Bazley's projection for a perturbed oscillator on the line

(a) A particle on the line has H = −d²/dx² + V with V = V₀ + P, V₀ = x² and P = 1/(2(x⁴ + 2)) (ħ²/2m = 1). E₀ is its lowest energy. Bound E₀ from below using only matrix elements of 1/P.
(b) As in (a), with P = 6/(x⁴ + 2).

Bounds are rounded outwards (lower ones down, upper ones up). Gaps and percentages come from the rounded numbers as printed.

(a) The ground state has no node, so work among even states. By symmetry all formulas are written for x > 0.

With V₀ alone the levels are eₙ = 4n + 1, so E₀ ≥ 1. As P > 0, Cauchy–Schwarz gives P ≥ Σ|φᵢ⟩(M⁻¹)ᵢⱼ⟨φⱼ| over the first few eigenfunctions, with Mᵢⱼ = (φᵢ, φⱼ/P). This leaves all other levels unmoved. Here 1/P = 2x⁴ + 4. In units of ‖φ₀‖², integrals are averages over e^(−x²), with ⟨xⁿ⁺²⟩/⟨xⁿ⟩ = (n + 1)/2.

Start with φ₀ = e^(−x²/2):
  M₀₀ = ⟨4 + 2x⁴⟩ = 4 + 3/2 = 11/2
The lowest level moves to 1 + 2/11 = 13/11, which is under e₁ = 5 and so bounds E₀.

Add φ₁ = (1 − 2x²)e^(−x²/2), of energy 5 and squared norm 2:
  M₀₁ = ⟨4 − 8x² + 2x⁴ − 4x⁶⟩ = 4 − 4 + 3/2 − 15/2 = −6
  M₁₁ = ⟨4 − 16x² + 18x⁴ − 8x⁶ + 8x⁸⟩ = 4 − 8 + 27/2 − 15 + 105/2 = 47
On this span the operator is diag(e) + M⁻¹diag(‖φ‖²) = [[539/445, 24/445], [12/445, 2247/445]]. Its characteristic equation 445E² − 2786E + 2721 = 0 has no root below 1.2108, which is under e₂ = 9 and so bounds E₀.

Upper bound. Take ψ = (2 + 2x² + x⁴ + x⁶)φ with φ = e^(−3x²/2), where the prefactor cancels the denominator of P. Averaging over the normalized φ², ⟨xⁿ⁺²⟩/⟨xⁿ⟩ = (n + 1)/6, so ⟨x²⟩ = 1/6, ⟨x⁴⟩ = 1/12, ⟨x⁶⟩ = 5/72, ⟨x⁸⟩ = 35/432, ⟨x¹⁰⟩ = 35/288, ⟨x¹²⟩ = 385/1728 and ⟨x¹⁴⟩ = 5005/10368. Then
  norm = ⟨x¹² + 2x¹⁰ + 5x⁸ + 8x⁶ + 8x⁴ + 8x² + 4⟩ = 385/1728 + 35/144 + 175/432 + 5/9 + 2/3 + 4/3 + 4 = 12833/1728
  kinetic = ⟨9x¹⁴ − 18x¹² + 21x¹⁰ − 8x⁶ + 8x⁴ + 4x²⟩ = 5005/1152 − 385/96 + 245/96 − 5/9 + 2/3 + 2/3 = 469/128
  potential = ⟨x¹⁴ + 2x¹² + 5x¹⁰ + 17x⁸/2 + 9x⁶ + 19x⁴/2 + 6x² + 1⟩ = 5005/10368 + 385/864 + 175/288 + 595/864 + 5/8 + 19/24 + 1 + 1 = 58489/10368
and E₀ ≤ (469/128 + 58489/10368)/(12833/1728) = 48239/38499 < 1.2530.

So 1.2108 ≤ E₀ ≤ 1.2530, a gap of 20% of the shift that P causes (0.215). Numerically (uncertified) E₀ ≈ 1.21547. On the same scale the lower bounds 1.0000, 1.1818 and 1.2108 miss it by 100%, 16% and 2.2%, and the upper by 17%.

(b) With V₀ alone the levels are eₙ = 4n + 1, so E₀ ≥ 1. Here 1/P = x⁴/6 + 1/3.

Start with φ₀ = e^(−x²/2):
  M₀₀ = ⟨1/3 + x⁴/6⟩ = 1/3 + 1/8 = 11/24
The lowest level moves to 1 + 24/11 = 35/11, which is under e₁ = 5 and so bounds E₀.

Add φ₁ = (1 − 2x²)e^(−x²/2), of energy 5 and squared norm 2:
  M₀₁ = ⟨1/3 − 2x²/3 + x⁴/6 − x⁶/3⟩ = 1/3 − 1/3 + 1/8 − 5/8 = −1/2
  M₁₁ = ⟨1/3 − 4x²/3 + 3x⁴/2 − 2x⁶/3 + 2x⁸/3⟩ = 1/3 − 2/3 + 9/8 − 5/4 + 35/8 = 47/12
On this span the operator is diag(e) + M⁻¹diag(‖φ‖²) = [[1573/445, 288/445], [144/445, 2489/445]]. Its characteristic equation 445E² − 4062E + 8705 = 0 has no root below 3.437, which is under e₂ = 9 and so bounds E₀.

Upper bound. Take ψ = (2 + 2x² + x⁴ + x⁶)φ with φ = e^(−5x²/4), where the prefactor cancels the denominator of P. Averaging over the normalized φ², ⟨xⁿ⁺²⟩/⟨xⁿ⟩ = (n + 1)/5, so ⟨x²⟩ = 1/5, ⟨x⁴⟩ = 3/25, ⟨x⁶⟩ = 3/25, ⟨x⁸⟩ = 21/125, ⟨x¹⁰⟩ = 189/625, ⟨x¹²⟩ = 2079/3125 and ⟨x¹⁴⟩ = 27027/15625. Then
  norm = ⟨x¹² + 2x¹⁰ + 5x⁸ + 8x⁶ + 8x⁴ + 8x² + 4⟩ = 2079/3125 + 378/625 + 21/25 + 24/25 + 24/25 + 8/5 + 4 = 30094/3125
  kinetic = ⟨25x¹⁴/4 − 35x¹²/2 + 69x¹⁰/4 − 2x⁸ − 6x⁶ + 2x⁴ + x²⟩ = 27027/2500 − 14553/1250 + 13041/2500 − 42/125 − 18/25 + 6/25 + 1/5 = 4711/1250
  potential = ⟨x¹⁴ + 2x¹² + 5x¹⁰ + 14x⁸ + 20x⁶ + 26x⁴ + 28x² + 12⟩ = 27027/15625 + 4158/3125 + 189/125 + 294/125 + 12/5 + 78/25 + 28/5 + 12 = 469442/15625
and E₀ ≤ (4711/1250 + 469442/15625)/(30094/3125) < 3.512.

So 3.437 ≤ E₀ ≤ 3.512, a gap of 3.0% of the shift that P causes (2.46). Numerically (uncertified) E₀ ≈ 3.4552. On the same scale the lower bounds 1.000, 3.181 and 3.437 miss it by 100%, 11% and 0.74%, and the upper by 2.3%.